Three protons in the 0g9/2 shell with a delta force: bounds on the lowest I = 9/2 level

Three protons occupy one j = 9/2 orbit, a finite basis of 10 states, as in the simplest model of ⁹³Tc on a ⁹⁰Zr core. In MeV,
H = −2 n₀ − 0.48 n₂ − 0.25 n₄ − 0.15 n₆ − 0.08 n₈,
where n_J counts the pairs of angular momentum J = 0, 2, …, 8. The pair energies are those of an attractive contact force, scaled and rounded. Bound E, the lowest of the two levels with total spin I = 9/2.

After allowing for any numerical error, bounds are rounded outwards (lower ones down, upper ones up), and the certificate's collected terms down. Gaps and percentages come from the printed numbers.

⟨H⟩ depends only on the mean n_J ≥ 0, so minimizing it under any conditions that every state obeys bounds E from below. There are 3·2/2 = 3 pairs, so E ≥ 3·(−2) = −6. Written as a sum over pairs, I² fixes X = 6 n₂ + 20 n₄ + 42 n₆ + 72 n₈ at I(I + 1) + 3·1·j(j + 1) = 99/4 + 297/4 = 99. These sum rules give −3.360, at n₀ = 13/8 and n₈ = 11/8.

The square of the rank-k multipole operator (k = 2, …, 9) can't be negative. Recoupled into pairs, it is G_k = 3 + 2 Σ R_k(J) n_J ≥ 0, with R_k(J) = −10{9/2 9/2 J; 9/2 9/2 k} (a 6j symbol). With v particles unpaired (the seniority), the quasi-spin Casimir gives n₀ = (3 − v)(9 − v)/20. The levels divide into 1 with v = 1 and 1 with v = 3, so n₀ ≤ 4/5.

Of these 9 inequalities the minimum violates five. Each step imposes the violated one that raises the bound most. Only the closest runners-up are named, and bounds come from the unrounded minima.
1. Imposing n₀ ≤ 4/5 gives E ≥ −2.136, at n₀ = 4/5, n₂ = 9/10 and n₈ = 13/10. In its place, G₃ (which was −1.6) would give −2.705, G₅ (which was −0.90) would give −2.859 and G₉ (which was −0.25) would give −3.135.
2. G₃ = 3 − (858 n₀ + 299 n₂ − 347 n₄ − 160 n₆ + 420 n₈)/429 is −0.5 there. Imposing G₃ ≥ 0 gives E ≥ −2.091, at n₀ = 4/5, n₂ = 5/7, n₆ ≈ 0.409 and n₈ ≈ 1.08.
Now all 9 hold. For a certificate, subtract the conditions with rounded multipliers, collect terms, and give all 3 pairs the lowest coefficient:
H ≥ H − 1.362 (4/5 − n₀) − 0.09137 G₃ − 0.006451 (X − 99)
≥ −0.7251 − 0.4553 n₀ − 0.4551 n₂ − 0.4530 n₄ − 0.4551 n₆ − 0.4551 n₈
≥ −0.7251 − 3·0.4553 ≥ −2.091.
Leaving out one group at a time, the linear program falls to −2.647 without seniority and to −2.136 without the odd-rank G_k, and can spare the even-rank G_k.

Trial states in this sector bound E from above. The one of seniority 1, with n_J ≈ 0.80, 0.25, 0.45, 0.65, 0.85, gives E ≤ −1.997. One of greatest G₂, with n_J ≈ 0.75, 0.17, 0.86, 0.23, 0.98, gives E ≤ −1.911. The best I = 9/2 vector in 7 determinants (6 ms), with n_J ≈ 0.80, 0.25, 0.45, 0.65, 0.85, gives E ≤ −1.998. The best vector's excess of 0.093 MeV over −2.091 comes from the certificate's terms (multiplier times value in the unrounded state), led by 0.09137·1.00 for G₃ (98%).

For O of the form a†a†a† (T1) or a†a†a (T2), the three-body terms of O†O + OO† ≥ 0 cancel, which leaves 22 matrix conditions on the n_J, of size ≤ 5. Step 2 violates four, above all T2 at rank 3/2. That one implies −96 n₀ − 3 n₂ + 261 n₄ + 155 n₆ − 43 n₈ ≥ 0, where step 2 has −62, and this cut alone gives −2.064. With all 22, a minimum (uncertified) has n_J ≈ 0.80, 0.52, 0.25, 0.39, 1.03.
conditions | E ≥ | gap | time
sum rules | −3.360 | 102% | <1 ms
linear program | −2.091 | 7.0% | <1 ms
+ T1 | −2.091 | 7.0% | 20 ms
+ T2 | −2.056 | 4.3% | 30 ms
Gaps to the upper bound are shares of the 1.334 MeV of binding below −0.664, the mean energy of all states. So −2.056 ≤ E ≤ −1.998 MeV, with the lower bound from the T2 row, whose own certificate isn't printed.

Nearby spins have these numbers of levels, two lower bounds and upper bound.
I | levels | linear program | + T1, T2 | E ≤
3/2 | 1 | −1.08 | −1.00 | −0.66
5/2 | 1 | −1.05 | −1.00 | −0.78
7/2 | 1 | −1.01 | −0.97 | −0.94
9/2 | 2 | −2.10 | −2.06 | −1.99
11/2 | 1 | −0.89 | −0.85 | −0.67
13/2 | 1 | −0.81 | −0.77 | −0.68
15/2 | 1 | −0.72 | −0.67 | −0.44
17/2 | 1 | −0.61 | −0.56 | −0.42
The ground state lies at or below −1.99. Run on all 9 possible spins, listed or not, the linear program proves that it has I = 9/2, the least bound among the rest being −1.08 at I = 3/2.